Random pinning in a harmonic chain: the zero-point energy

Atoms of mass 1 on the infinite chain have one displacement x each. A site has 2 neighbours. A bond costs ½K(x_i − x_j)², with K = 1, and each site has a tether x². Independently, with probability 1/4, each tether has its stiffness multiplied by 4.
Bound the quantum ground-state energy per atom, e, with ħ = 1.

Bounds and ranges, including those in percent, are rounded outwards (lower ends down, upper ends up). Gaps and other percentages come from the printed bounds.

Let ξ = 1 or 4 be the factor on a tether's stiffness, so that ξ_k = ⟨ξᵏ⟩ = 7/4, 19/4, 67/4, 259/4. With D the force-constant matrix in mass-weighted coordinates, e = ½ tr √D per atom. This is 0.983342 to 0.983343 if every ξ = 1, and 1.577148 to 1.577149 if every ξ = 4. It is jointly concave in the ξ's and, as a trace norm, jointly convex in their square roots. By Jensen's inequality, the uniform crystal with ξ = 7/4 gives e ≤ 1.1626, and that with ξ = 25/16 = ⟨√ξ⟩² gives e ≥ 1.1207. Raising one ξ lowers D^(−1/2), and with it the slope of e in any other, so e is also concave in the probability. Two pure domains thus give e ≥ 3/4 × 0.983342 + 1/4 × 1.577148 ≥ 1.1317.

At most μ₀ = 1 mode per atom can have ω > 0. The moments μ_k = tr Dᵏ per atom are sums over closed walks on the atoms. Staying has the weight (2 + 2ξ)/m, and stepping along a bond −K/m. Using one tether j times brings a factor ξ_j:
μ₁ = 2 + 2ξ₁ = 11/2
μ₂ = 6 + 8ξ₁ + 4ξ₂ = 39
μ₃ = 20 + 36ξ₁ + 24ξ₂ + 8ξ₃ = 331
μ₄ = 70 + 160ξ₁ + 128ξ₂ + 16ξ₁² + 64ξ₃ + 16ξ₄ = 3115

Now 2e sums ω over the modes, and μ_k sums ω²ᵏ. By Hölder's inequality, e ≤ ½√(μ₀μ₁) ≤ 1.1727 and e ≥ ½√(μ₁³/μ₂) ≥ 1.0327. Polynomials that are nonnegative for ω ≥ 0 and have no odd power beyond ω, summed over the modes, do better:
(ω − 2)²(ω − 3)²(ω² + 10ω + 31) = ω⁶ − 32ω⁴ + 583ω² − 1500ω + 1116 ≥ 0, so 3000e ≤ 1116μ₀ + 583μ₁ − 32μ₂ + μ₃, or e ≤ 1.1352.
ω(ω − 2)²(ω − 3)²(31ω³ + 310ω² + 1111ω + 1500) = 31ω⁸ − 842ω⁶ + 8623ω⁴ − 50004ω² + 54000ω ≥ 0, so 108000e ≥ 50004μ₁ − 8623μ₂ + 842μ₃ − 31μ₄, or e ≥ 1.1190.

Such polynomials with n double roots need the moments up to μ_2n, and the best roots are Gauss nodes. The moments are exact, from an expansion in the fluctuations of ξ with the listed number of terms.
n | μ_2n/μ_(2n−1) | terms | e ≥ | e ≤ | gap/upper bound | seconds from n − 1 to n
2 | 9.41 | 10 | 1.1230 | 1.1348 | 1.0% | 0.002
3 | 10.2 | 22 | 1.13121 | 1.13291 | 0.15% | 0.002
4 | 10.5 | 44 | 1.132553 | 1.132783 | 0.020% | 0.002
5 | 10.6 | 84 | 1.132731 | 1.132766 | 0.0031% | 0.002
6 | 10.7 | 155 | 1.132759 | 1.132765 | 0.00053% | 0.003
In all, 1.132759 ≤ e ≤ 1.132765.

The random mixture lies 0.085% to 0.086% above two pure domains. At other probabilities, with n = 15:
probability | μ₁ | μ₂ | e ≥ | e ≤ | excess over domains
0.1 | 4.6 | 26.4 | 1.043191 | 1.043192 | 0.044% to 0.046%
0.5 | 7 | 60 | 1.281523 | 1.281524 | 0.099% to 0.100%
0.75 | 8.5 | 81 | 1.429645 | 1.429646 | 0.066% to 0.067%
0.9 | 9.4 | 93.6 | 1.518219 | 1.518220 | 0.029% to 0.030%